The saturation field of the Kondo lattice model on a two-dimensional net with triangles, hexagons and three sites per cell

Spin-½ electrons move on an infinite two-dimensional lattice with sites A, B and C in each cell. Each site i also has a localized spin ½, labelled i′. Each cell's bonds, with the far end's cell offset in brackets, are of three types:
  α: A–B, A–C, A–B(1,0), A–C(1,0)
  β: B–C
  γ: A–A(0,1)
Coordination numbers are 6 for A, and 3 for B and C.

  H = −Σ_bonds t T_ij + Σ_sites J_K S_i·S_i′,

with T_ij = Σ_σ (c†_iσ c_jσ + h.c.), n_i = n_i↑ + n_i↓ and S_i the spin at i. Here t = 1 and J_K = −8. There is n = 1 electron per site. A field adds −ω times the total Sᶻ. What is the least ω = ω_c at which the state with all spins up is a ground state?

Bounds are rounded outwards (lower ones down, upper ones up), and Lanczos's values of Δ up. Percentages come from the printed bounds.

A lower bound on ω_c. The polarized state cannot hop, and is an eigenstate of H with energy −2 per site. If one flipped spin changes H by Δ, a dilute gas of them wins for ω < −Δ. Apply 4 S⁻_A + 2 S⁻_A′ − S⁻_B − S⁻_B′ − S⁻_C − S⁻_C′, summed over the cells R with phase exp(ik·R) at k = (0, π). Lanczos's recursion from this state has the diagonal elements 2/3, 3248/501, ≈2.4021, ≈4.7741, ≈3.6682 and squared couplings 167/9, ≈19.445, ≈12.688, ≈22.598. Numbers marked ≈ are rounded from exact fractions, which the later steps use. Two vectors give Δ = 597/167 − √(2122849/251001 + 167/9) ≤ −1.6225, and further ones −2.7415, −3.1902 and −3.5307.
A larger basis has every configuration, up to translation, that H reaches in a few steps from a flip within one site. With 100 of them, the lowest Δ is about −2.210 at k = (0, 0), −2.820 at (0, π/2), −3.318 at (0, π), −2.587 at (2π/3, 2π/3), −1.353 at (π, 0), −1.984 at (π, π/2) and −2.585 at (π, π). At k = (0, π) the proved bounds are:
steps | configurations | ω_c is at least
1 | 18 | 2.0067
2 | 46 | 2.7875
3 | 100 | 3.3182
4 | 172 | 3.5847
6 | 370 | 3.8231
9 | 802 | 3.9535
The flip can also fall apart. A hole at k = (0, π) changes H by at most −1.7015, and a distant down electron at k = (0, 0) by at most −2.3722, so ω_c ≥ 4.0737, which is better.

An upper bound. Spread the terms of one cell of H − ωSᶻ − μ Σ n_i over equivalent places in a cluster operator h, or in several (I, II, …). The whole is then a positive sum of symmetric copies of these, so if all spins up is lowest in each, it is an exact ground state. The table has the least ω for which this was proved, with each type of term's total shared equally and with the shares optimized. In equal sharing, each of several clusters counts once for every symmetric copy that it has per cell. The equivalent sites are B ~ C. Sites are named by position, so B10 is site B of cell (1,0).
row | sites | bonds | equal weights | optimized | excess over 4.0737 | seconds
(a) | B00 C00; A00 B00; A00 A01 | 1β; 1α; 1γ | 8.650 | 5.492 | 35% | 0.3
(b) | A00 B00 C00; A00 B00 A01 | 2α 1β; 1α 1γ | 6.914 | 4.732 | 16% | 0.6
(c) | A00 B00 C00 A01 | 2α 1β 1γ | 5.656 | 4.668 | 15% | 0.8

Row (a), with sites numbered from 1 as listed, has bonds β 12 in I, α 12 in II and γ 12 in III. At ω = 5.5 and μ = 0, take
  h on I = −T_12 − 4.006(Sᶻ_1 + Sᶻ_2)/2 − 0.006(Sᶻ_1′ + Sᶻ_2′)/2.
  h on II = −4 T_12 − 16 S_2·S_2′ − 4.567 Sᶻ_1 − 0.006 Sᶻ_1′ − 6.994 Sᶻ_2 − 10.994 Sᶻ_2′.
  h on III = −T_12 − 8(S_1·S_1′ + S_2·S_2′)/2 − 0.933(Sᶻ_1 + Sᶻ_2)/2 − 5.494(Sᶻ_1′ + Sᶻ_2′)/2.
All spins up has −2.006, −15.2805 and −5.2135. With Sᶻ lower by ½, 1, 3/2, … the lowest levels exceed that by about 0.002, 0.003, 0.005, 0.006, 0.008, 0.009, 2.01, 4.01 on I; 0.12, 0.006, 0.12, 0.01, 7.96, 10.71, 17.44, 22.56 on II; 0.23, 0.001, 1.67, 2.03, 3.82, 4.20, 6.19, 6.43 on III. So ω_c ≤ 5.5. The table's 5.492 has a separate certificate, not shown, with less rounded coefficients.

Row (b) has bonds α 12 13, β 23 in I and α 12, γ 13 in II. At ω = 4.74 and μ = −0.596, take
  h on I = −1.705(T_12 + T_13)/2 − T_23 − 3.706(S_2·S_2′ + S_3·S_3′)/2 + 0.079 n_1 + 1.569(n_2 + n_3)/2 − 1.609 Sᶻ_1 − 0.001 Sᶻ_1′ − 5.612(Sᶻ_2 + Sᶻ_3)/2 − 2.213(Sᶻ_2′ + Sᶻ_3′)/2.
  h on II = −2.295 T_12 − T_13 − 6.769 S_1·S_1′ − 1.231 S_3·S_3′ − 12.294 S_2·S_2′ + 0.338 n_1 + 0.179 n_3 − 0.377 n_2 − 1.832 Sᶻ_1 − 1.299 Sᶻ_3 − 4.007 Sᶻ_1′ − 0.732 Sᶻ_3′ − 3.868 Sᶻ_2 − 7.267 Sᶻ_2′.
All spins up has −3.996 and −14.436. The levels exceed that by about 0.002, 0.001, 0.003, 0.002, 0.005, 1.20, 1.19, 2.61, 2.45, 4.49, 6.71, 9.44 on I; 0.003, 0.004, 0.86, 0.76, 1.98, 2.99, 5.24, 6.12, 11.00, 12.53, 17.14, 19.01 on II. So ω_c ≤ 4.74. The table's 4.732 has a separate certificate.

Row (c) has bonds α 12 13, β 23, γ 14. At ω = 4.67 and μ = −0.573, take
  h = −4(T_12 + T_13)/2 − T_23 − T_14 − 7.525 S_1·S_1′ − 0.475 S_4·S_4′ − 16(S_2·S_2′ + S_3·S_3′)/2 + 0.432 n_1 + 0.141 n_4 + 1.146(n_2 + n_3)/2 − 3.117 Sᶻ_1 − 1.553 Sᶻ_4 − 4.392 Sᶻ_1′ − 0.278 Sᶻ_4′ − 9.34(Sᶻ_2 + Sᶻ_3)/2 − 9.34(Sᶻ_2′ + Sᶻ_3′)/2.
All spins up has −18.291. The levels exceed that by about 0.0006, 0.001, 0.36, 0.33, 1.54, 2.70, 4.84, 6.41, 8.76, 11.21, 13.38, 16.05, 18.36, 20.98, 24.94, 28.02. So ω_c ≤ 4.67. The table's 4.668 has a separate certificate.

Row (c) is best, and equal weights reach only 5.656. Result: 4.0737 ≤ ω_c ≤ 4.668. So no larger complex can lie more than 0.5943 per flip below the best of the trial states. The upper bound comes from the separate certificate for row (c).